Limits on short-range order in an alloy on the tetragonal lattice of chains

The infinite tetragonal lattice of chains consists of the integer points (x, y, z), with metric R² = 3x² + 3y² + z². A fraction θ of the sites hold solute atoms (n = 1), and the rest host atoms (n = 0). Each symmetry class of pairs has a mean P = ⟨nᵢnⱼ⟩ and a Warren–Cowley parameter α = (P − θ²)/(θ − θ²).

class | R² | example | pairs per site
1 | 1 | (0,0,0) to (0,0,1) | 1
2 | 3 | (0,0,0) to (1,0,0) | 2
3 | 4 | (0,0,0) to (1,0,1), Δz = ±1 | 4
4 | 6 | (0,0,0) to (1,1,0) | 2

Bound α₄ from both sides, over all arrangements with (θ, α₁, α₂, α₃) = (2/5, 0.5, 0.35, 0.35), (1/2, −0.5, −0.6, 0.1), (1/3, 0.25, −0.3, −0.3), (1/6, 0.6, 0.2, −0.2) or (1/4, 0.75, 0.05, 0.25).

An inequality that holds in every state of a small cluster can be averaged over all the cluster's symmetry images. That makes it a linear constraint on the moments (θ, P₁, P₂, P₃, P₄) in any configuration, periodic or not. Below, a, b, c, … are the values on a cluster's sites, in order, and brackets give the classes of their pairs. Coexisting domains of periodic structures attain any weighted mean of their moments.

For (2/5, 0.5, 0.35, 0.35), P = (4 + 6α)/25.
Trivially P₁ ≥ 0, so α₁ ≥ −2/3. Let I be solute atoms only at (0,0,0), with periods (1,0,1), (0,0,2), (0,2,0) (4-site cell, space group Cmmm), with moments (1/4, 0, 0, 1/8, 0). Let II be solute atoms only where y + z ≡ 0 mod 2 (2-site cell, space group Cmmm), with moments (1/2, 0, 1/4, 1/4, 0). The mixture (2/5) I + (3/5) II attains it.
On the pair a (0,0,0), b (0,0,1) [in class 1], L₁ = ⟨b(1−a)⟩ = θ − P₁ ≥ 0.
P₁ = θ − L₁ ≤ 2/5, so α₁ ≤ 1. Let III be the pure host, with moments (0, 0, 0, 0, 0). Let IV be the pure solute, with moments (1, 1, 1, 1, 1). The mixture (3/5) III + (2/5) IV attains it.

Now fix α₁ = 0.5, so that P₁ = 7/25.
Trivially P₂ ≥ 0, so α₂ ≥ −2/3. Let V be solute atoms only at (0,0,−1), (0,0,0), (0,0,1), with periods (2,0,0), (0,2,0), (1,1,3) (12-site cell, space group I4/mmm), with moments (1/4, 1/6, 0, 0, 0). Let VI be solute atoms only where x + y + z ≡ 0 mod 2 (2-site cell, space group I4/mmm), with moments (1/2, 0, 0, 1/2, 1/2). Let VII be solute atoms only where x + y ≡ 0 mod 2 (2-site cell, space group P4/mmm), with moments (1/2, 1/2, 0, 0, 1/2). The mixture (2/5) V + (13/75) VI + (32/75) VII attains it.
On (0,0,0), (1,0,0) [in class 2], L₂ = ⟨b(1−a)⟩ = θ − P₂ ≥ 0.
P₂ = θ − L₂ ≤ 2/5, so α₂ ≤ 1. Let VIII be solute atoms only where z ≡ 0 mod 2 (2-site cell, space group P4/mmm), with moments (1/2, 0, 1/2, 0, 1/2). The mixture (12/25) III + (6/25) VIII + (7/25) IV attains it.

Now fix α₂ = 0.35, so that P₁ = 7/25 and P₂ = 61/250.
On the right triangle a (0,0,0), b (1,0,0), c (0,0,1) [ac in class 1; ab in 2; bc in 3], the integer N = b+c−a has ⟨N⟩ = θ and ⟨N²⟩ = 3θ − 2P₁ − 2P₂ + 2P₃, so N(N−1) ≥ 0 gives L₃ = θ − P₁ − P₂ + P₃ ≥ 0.
P₃ = P₁ + P₂ + L₃ − θ ≥ 31/250, so α₃ ≥ −3/20. The mixture (81/250) III + (6/25) VIII + (39/125) VII + (31/250) IV attains it.
On the sites of L₃, (a+b−c)(a+b−c−1) ≥ 0 gives L₄ = θ − P₁ + P₂ − P₃ ≥ 0.
P₃ = θ − P₁ + P₂ − L₄ ≤ 91/250, so α₃ ≤ 17/20. The mixture (111/250) III + (6/25) VI + (9/125) VII + (61/250) IV attains it.

Now fix α₃ = 0.35, so that P₁ = 7/25, P₂ = 61/250 and P₃ = 61/250.
On (0,0,0), (1,0,0), (0,1,0) [ab, ac in 2; bc in 4], (b+c−a)(b+c−a−1) ≥ 0 gives L₅ = θ − 2P₂ + P₄ ≥ 0.
P₄ = 2P₂ + L₅ − θ ≥ 11/125, so α₄ ≥ −3/10. Let IX be solute atoms only where y ≡ 0 mod 2 (2-site cell, space group Pmmm), with moments (1/2, 1/2, 1/4, 1/4, 0). The mixture (36/125) III + (6/25) II + (48/125) IX + (11/125) IV attains it.
On (0,0,0), (1,1,0) [in class 4], L₆ = ⟨a(1−b)⟩ = θ − P₄ ≥ 0.
P₄ = θ − L₆ ≤ 2/5, so α₄ ≤ 1. Let X be solute atoms only where 5x + 5y + z ≡ 0, 1, 2, 3, 4 mod 10 (10-site cell, space group I4/mmm), with moments (1/2, 2/5, 0, 1/10, 1/2). The mixture (48/125) III + (9/125) VI + (3/25) VIII + (6/25) X + (23/125) IV attains it. These bounds on α₄ span 78% of a lone pair's range, −2/3 to 1.

For (1/2, −0.5, −0.6, 0.1), P = (1 + α)/4, so P₁ = 1/8, P₂ = 1/10 and P₃ = 11/40.
On the sites of L₅, (a+b+c−1)(a+b+c−2) ≥ 0 gives L₇ = 1 − 3θ + 2P₂ + P₄ ≥ 0.
P₄ = 3θ + L₇ − 1 − 2P₂ ≥ 3/10, so α₄ ≥ 1/5. The mixture (7/20) VI + (2/5) II + (1/4) VII attains it.
P₄ = θ − L₆ ≤ 1/2, so α₄ ≤ 1. The mixture (39/80) VI + (1/5) VIII + (5/16) X attains it. These bounds on α₄ span 40% of a lone pair's range, −1 to 1. They rule out α₄ = 0.

For (1/3, 0.25, −0.3, −0.3), P = (1 + 2α)/9, so P₁ = 1/6, P₂ = 2/45 and P₃ = 2/45.
On the tetrahedron a (0,0,0), b (1,1,0), c (1,0,1), d (0,1,1) [ac, ad, bc, bd in 3; ab, cd in 4], N = a+b+c+d has ⟨N⟩ = 4θ and ⟨N²⟩ = 4θ + 8P₃ + 4P₄, so (N−1)(N−2) ≥ 0 gives L₈ = 1 − 4θ + 4P₃ + 2P₄ ≥ 0.
P₄ = (4θ + L₈ − 1 − 4P₃)/2 ≥ 7/90, so α₄ ≥ −3/20. Let XI be solute atoms only at (0,0,0), with periods (0,0,2), (1,1,1), (1,−1,1) (4-site cell, space group I4/mmm), with moments (1/4, 0, 0, 0, 0). The mixture (2/15) XI + (8/15) V + (8/45) II + (7/45) VII attains it.
P₄ = θ − L₆ ≤ 1/3, so α₄ ≤ 1. Let XII be solute atoms only where 2x + 2y + z ≡ 0 mod 4 (4-site cell, space group I4/mmm), with moments (1/4, 0, 0, 0, 1/4). The mixture (8/45) III + (14/45) XII + (1/180) VI + (4/45) VIII + (5/12) X attains it. These bounds on α₄ span 77% of a lone pair's range, −1/2 to 1.

For (1/6, 0.6, 0.2, −0.2), P = (1 + 5α)/36, so P₁ = 1/9, P₂ = 1/18 and P₃ = 0.
On the tetrahedron a (0,0,0), b (1,0,0), c (0,1,0), d (0,0,1) [ad in 1; ab, ac in 2; bd, cd in 3; bc in 4], N = b+c+d−a has ⟨N⟩ = 2θ and ⟨N²⟩ = 4θ − 2P₁ − 4P₂ + 4P₃ + 2P₄, so N(N−1) ≥ 0 gives L₉ = θ − P₁ − 2P₂ + 2P₃ + P₄ ≥ 0.
P₄ = P₁ + 2P₂ + L₉ − θ − 2P₃ ≥ 1/18, so α₄ ≥ 1/5. Let XIII be solute atoms only at (0,0,0), with periods (0,0,1), (2,0,0), (0,2,0) (4-site cell, space group P4/mmm), with moments (1/4, 1/4, 0, 0, 0). The mixture (4/9) III + (4/9) XIII + (1/9) VIII attains it.
P₄ = θ − L₆ ≤ 1/6, so α₄ ≤ 1. The mixture (2/3) III + (1/9) VIII + (2/9) VII attains it. These bounds on α₄ span 67% of a lone pair's range, −1/5 to 1. They rule out α₄ = 0.

For (1/4, 0.75, 0.05, 0.25), P = (1 + 3α)/16, so P₁ = 13/64, P₂ = 23/320 and P₃ = 7/64.
On the sites of L₉, N = a+b+c−d has ⟨N⟩ = 2θ and ⟨N²⟩ = 4θ − 2P₁ + 4P₂ − 4P₃ + 2P₄, so N(N−1) ≥ 0 gives L₁₀ = θ − P₁ + 2P₂ − 2P₃ + P₄ ≥ 0.
P₄ = P₁ + 2P₃ + L₁₀ − θ − 2P₂ ≥ 9/320, so α₄ ≥ −11/60. The mixture (11/32) III + (3/40) I + (19/80) XIII + (9/160) VI + (23/80) IX attains it.
P₄ = θ − L₆ ≤ 1/4, so α₄ ≤ 1. The mixture (363/640) III + (21/1280) VI + (3/320) VIII + (87/256) X + (43/640) IV attains it. These bounds on α₄ span 89% of a lone pair's range, −1/3 to 1.

The searches whose results were kept took 0.03 s, with candidate clusters and inequalities already listed.